Casimir bounds for spins 1/2 and 3/2 on a polyhedron of 12 triangles and 1 hexagon

Sites 1, 2, 4…8, 10 have spin s = 1/2; sites 3, 9 have spin s = 3/2. H = Σ J Sᵢ·Sⱼ over 21 bonds:
J = 4 on 1–2, 1–8, 2–8, 4–5, 4–6, 5–6, 6–7, 6–10, 7–8, 7–10, 8–10
J = 1 on 1–9, 2–3, 3–4, 3–6, 3–7, 3–8, 5–9, 6–9, 8–9, 9–10
Bound E₀, the lowest of its 4096 energies, by splitting H into solvable pieces.

Bounds are rounded outwards (lower ones down, upper ones up). Gaps, the slack and its shares come from the printed numbers.

If H is a sum of pieces, E₀ is at least the sum of their lowest eigenvalues. S(A) sums the spins on the sites A, so S(A)² = Σ s(s+1) + 2Σ Sᵢ·Sⱼ. Two such spins of sizes a and b, coupled to c (written a ⊗ b → c), have S(A)·S(B) = [c(c+1) − a(a+1) − b(b+1)]/2. Images are under the 4 symmetries generated by (1 2)(3 9)(4 5)(7 10) and (1 4)(2 5)(3 9)(6 8)(7 10).

Minimizing each bond, E₀ ≥ −11×4×(1/2)×(1/2 + 1) − 10×(1/2)×(3/2 + 1) = −45.5. That would need S₆·S(3,4,5,7,9,10) = −2×1.25 − 4×0.75 = −5.5, below its minimum −3.

A star is a site with some of its neighbours. A linear program shares the couplings among stars:
  S₆·S(3,4,5,7,10) ≥ −(1/2)×(7/2 + 1) = −2.25; likewise S₆·S(4,5,7,9,10), S₈·S(1,2,3,7,10) and S₈·S(1,2,7,9,10)
  S₇·S(3,6,8,10) ≥ −(1/2)×(3 + 1) = −2; likewise S₁₀·S(6,7,8,9)
  S₁·S(2,8,9) ≥ −(1/2)×(5/2 + 1) = −1.75; likewise S₂·S(1,3,8), S₄·S(3,5,6) and S₅·S(4,6,9)
  S₇·S(6,8,10) ≥ −(1/2)×(3/2 + 1) = −1.25; likewise S₁₀·S(6,7,8)
  S₁·S(2,8) ≥ −(1/2)×(1 + 1) = −1; likewise S₂·S(1,8), S₄·S(5,6) and S₅·S(4,6)
Pairs in several pieces get their full J: 4×1 = 4 on 1–2, 1–8, 6–7, 7–10 (and pairs equivalent by symmetry). So E₀ ≥ −4×2.25 − 2×2 − 4×1.75 − 2×1.25 − 4×1 = −26.5. No weights do better: ⟨Sᵢ·Sⱼ⟩ = −0.5 on 1–2, 1–8, 2–8, 4–5, 4–6, 5–6; −0.75 on 1–9, 2–3, 3–4, 3–6, 3–7, 3–8, 5–9, 6–9, 7–10, 8–9, 9–10; −0.25 on 6–7, 6–10, 7–8, 8–10 obeys all such inequalities at this energy. But it makes S(1,2,8)² = 2.25 + 2×(−3×0.5) = −0.75, below its minimum 0.75.

Adding triangles:
  S₆·S(3,7,9,10) ≥ −(1/2)×(4 + 1) = −2.5; likewise S₈·S(3,7,9,10)
  S₇·S(3,6,8) ≥ −(1/2)×(5/2 + 1) = −1.75; likewise S₁₀·S(6,8,9)
  2 S(1,2,8)² ≥ 2×(1/2)×(3/2) = 1.5; likewise S(4,5,6)²
  S₃·S(2,4) ≥ −1×(3/2 + 1) = −2.5; likewise S₉·S(1,5)
  S(6,7,10)² ≥ (1/2)×(3/2) = 0.75; likewise S(7,8,10)²
Pairs in several pieces get their full J: 2 + 2×1 = 4 on 6–7; 2×2 = 4 on 7–10 (and pairs equivalent by symmetry). Subtract the squares' s(s+1) terms, 18×0.75 = 13.5. So E₀ ≥ −2×2.5 − 2×1.75 + 2×1.5 − 2×2.5 + 2×0.75 − 13.5 = −22.5. Bicliques such as S(6,8)·S(3,7,9,10) gain nothing.

S(A)², S(B)² and S(A)·S(B) commute, so mixed pieces are solvable too, bonded or not:
  (3/10) S(1,3,10)·S(2,6,7,8) − (1/60) S(1,3,10)² + (19/60) S(2,6,7,8)² is least at 5/2 ⊗ 1 → 3/2: (3/10)×(−7/2) − (1/60)×(35/4) + (19/60)×2 = −9/16 [4 images]
  (1/5) S(1,8,10)·S(2,6,7,9) + (4/15) S(1,8,10)² + (1/60) S(2,6,7,9)² is least at 3/2 ⊗ 3 → 3/2: (1/5)×(−6) + (4/15)×(15/4) + (1/60)×12 = 0 [4 images]
  −(7/6) S(1,2)·S(6,7,10) + (7/24) S(1,2)² + (1/2) S(6,7,10)² is least at 1 ⊗ 1/2 → 3/2: −(7/6)×(1/2) + (7/24)×2 + (1/2)×(3/4) = 3/8 [2 images]
  (1/6) S(1,8)·S(2,7,9) + (7/24) S(1,8)² is least at 1 ⊗ 5/2 → 3/2: (1/6)×(−7/2) + (7/24)×2 = 0 [4 images]
  (19/24) S(1,2,8)² ≥ (19/24)×(1/2)×(3/2) = 19/32; likewise S(4,5,6)²
  (1/2) S₁·S₂ ≥ −(1/2)×(1/2)×(1/2 + 1) = −3/8; likewise S₄·S₅
  (1/3) S₁·S₉ ≥ −(1/3)×(1/2)×(3/2 + 1) = −5/12; likewise S₂·S₃, S₃·S₄ and S₅·S₉
  −(10/3) S₆·S₈ ≥ −(10/3)×(1/2)×(1/2) = −5/6
Pairs in several pieces get their full J: 19/12 + 7/12 + 1/2 + 2×3/10 + 2×1/5 + 2×1/6 = 4 on 1–2; 1/30 − 1/30 = 0 on 1–3; 19/30 + 3/10 + 1/5 + 1/30 − 7/6 = 0 on 1–6; 2×3/10 + 2×1/5 + 1/6 − 7/6 = 0 on 1–7; 19/12 + 19/30 + 7/12 + 8/15 + 3/10 + 1/5 + 1/6 = 4 on 1–8; 1/3 + 3/10 + 1/5 + 1/6 = 1 on 1–9; 19/30 + 8/15 + 1/30 − 1/30 − 7/6 = 0 on 1–10; 2×3/10 + 1/5 + 1/6 + 1/30 = 1 on 3–6; 2×3/10 + 2×1/5 = 1 on 3–7; 2×1/30 − 2×1/30 = 0 on 3–10; 1 + 2×19/30 + 8/15 + 2×3/10 + 2×1/5 + 1/6 + 1/30 = 4 on 6–7; 4×19/30 + 4×1/5 − 10/3 = 0 on 6–8; 2×1 + 4×3/10 + 4×1/5 = 4 on 7–10 (and pairs equivalent by symmetry). Subtract the squares' s(s+1) terms, (235/12)×(3/4) = 235/16. So E₀ ≥ −4×9/16 + 2×3/8 + 2×19/32 − 2×3/8 − 4×5/12 − 5/6 − 235/16 = −73/4.

Any state's mean energy bounds E₀ from above. A collinear state with 2, 4, 6, 8, 9 down frustrates 2–8, 3–7, 4–6, 6–9, 7–10, 8–9 and gives −8×1 − 7×0.75 + 3×0.75 + 3×1 = −8. In a coupled state Sᵢ acts as gᵢS(A) (projection theorem), with g = 1 at first. Joining A to B adds the energy K times the product S(A)·S(B), where K = Σ J gᵢgⱼ over the bonds between them:
  Align S(2,9) to 2: g = 1/4 for s = 1/2 and 3/4 for s = 3/2.
  Align S(3,5) to 2: g = 1/4 for s = 1/2 and 3/4 for s = 3/2.
  Align S(6,8) to 1: g = 1/2.
  Align S(7,10) to 1: g = 1/2, inner bonds 4×0.25 = 1.
  S(6,8) with S(7,10), 1 ⊗ 1 → 0: product (0 − 2 − 2)/2 = −2, K = 4×4×(1/2)×(1/2) = 4, energy −8.
  S₁ with S(2,9), 1/2 ⊗ 2 → 3/2: product (3.75 − 0.75 − 6)/2 = −1.5, K = 4×(1/4) + 1×(3/4) = 1.75, energy −2.625; g scales by (0.75 − 1.5)/3.75 = −1/5 and 6/5.
  S(1,2,9) with S(3,5), 3/2 ⊗ 2 → 1/2: product (0.75 − 3.75 − 6)/2 = −4.5, K = 1×(3/10)×(3/4) + 1×(1/4)×(9/10) = 0.45, energy −2.025; g scales by (3.75 − 4.5)/0.75 = −1 and 2.
  S(1,2,3,5,9) with S₄, 1/2 ⊗ 1/2 → 0: product (0 − 0.75 − 0.75)/2 = −0.75, K = 1×(3/2) + 4×(1/2) = 3.5, energy −2.625.
So E₀ ≤ 1 − 8 − 2×2.625 − 2.025 = −14.275, with S = 0.

method | certified E₀ | relative gap to −15.664
21 bonds | ≥ −45.500 | 190%
+ 204 stars | ≥ −26.500 | 69%
+ 12 triangles | ≥ −22.500 | 44%
+ 25 bicliques | ≥ −22.500 | 44%
23 pieces as above | ≥ −18.250 | 17%
best mixed pieces found (0.3 s) | ≥ −17.267 | 10%
SDP, ⟨O†O⟩ ≥ 0 for O linear in the spins (16 moments, <0.1 s) | ≥ −26.106 | 67%
SDP, O quadratic (216 moments, 0.1 s) | ≥ −15.899 | 1.5%
collinear | ≤ −8.000 | 49%
coupled | ≤ −14.275 | 8.9%
diagonalization (blocks ≤ 201, <0.1 s) | −15.665 to −15.664 | 0

Uncertified ⟨Sᵢ·Sⱼ⟩, averaged over images, in the ground state (coupled state in brackets): −0.49 (−0.38) on 1–2, −0.07 (0.00) on 1–8, −0.90 (−1.07) on 1–9, 0.02 (0.00) on 3–6, −0.51 (0.00) on 3–7, −0.41 (−0.50) on 6–7, 0.10 (0.25) on 7–10. The last split's slack, −15.664 + 18.25 = 2.586, divides among its pieces by how far their means in that state (from unrounded correlations) exceed their minima:
piece | mean | minimum | share with images
0.3 S(1,3,10)·S(2,6,7,8) − (1/60) S(1,3,10)² + (19/60) S(2,6,7,8)² | −0.363 | −0.5625 | 31%
(1/3) S₁·S₉ | −0.30 | −5/12 | 18%
(19/24) S(1,2,8)² | 0.795 | 19/32 | 16%
(1/6) S(1,8)·S(2,7,9) + (7/24) S(1,8)² | 0.080 | 0 | 12%
0.5 S₁·S₂ | −0.243 | −0.375 | 10%
−(7/6) S(1,2)·S(6,7,10) + (7/24) S(1,2)² + 0.5 S(6,7,10)² | 0.48 | 0.375 | 8%
0.2 S(1,8,10)·S(2,6,7,9) + (4/15) S(1,8,10)² + (1/60) S(2,6,7,9)² | 0.022 | 0 | 3%
−(10/3) S₆·S₈ | −0.798 | −5/6 | 1%
Rounding makes the shares total 99%.

Diagonalization finds S = 0 for the ground state. It puts other total spins, led by 1, above −15.508, so at least 0.156 higher.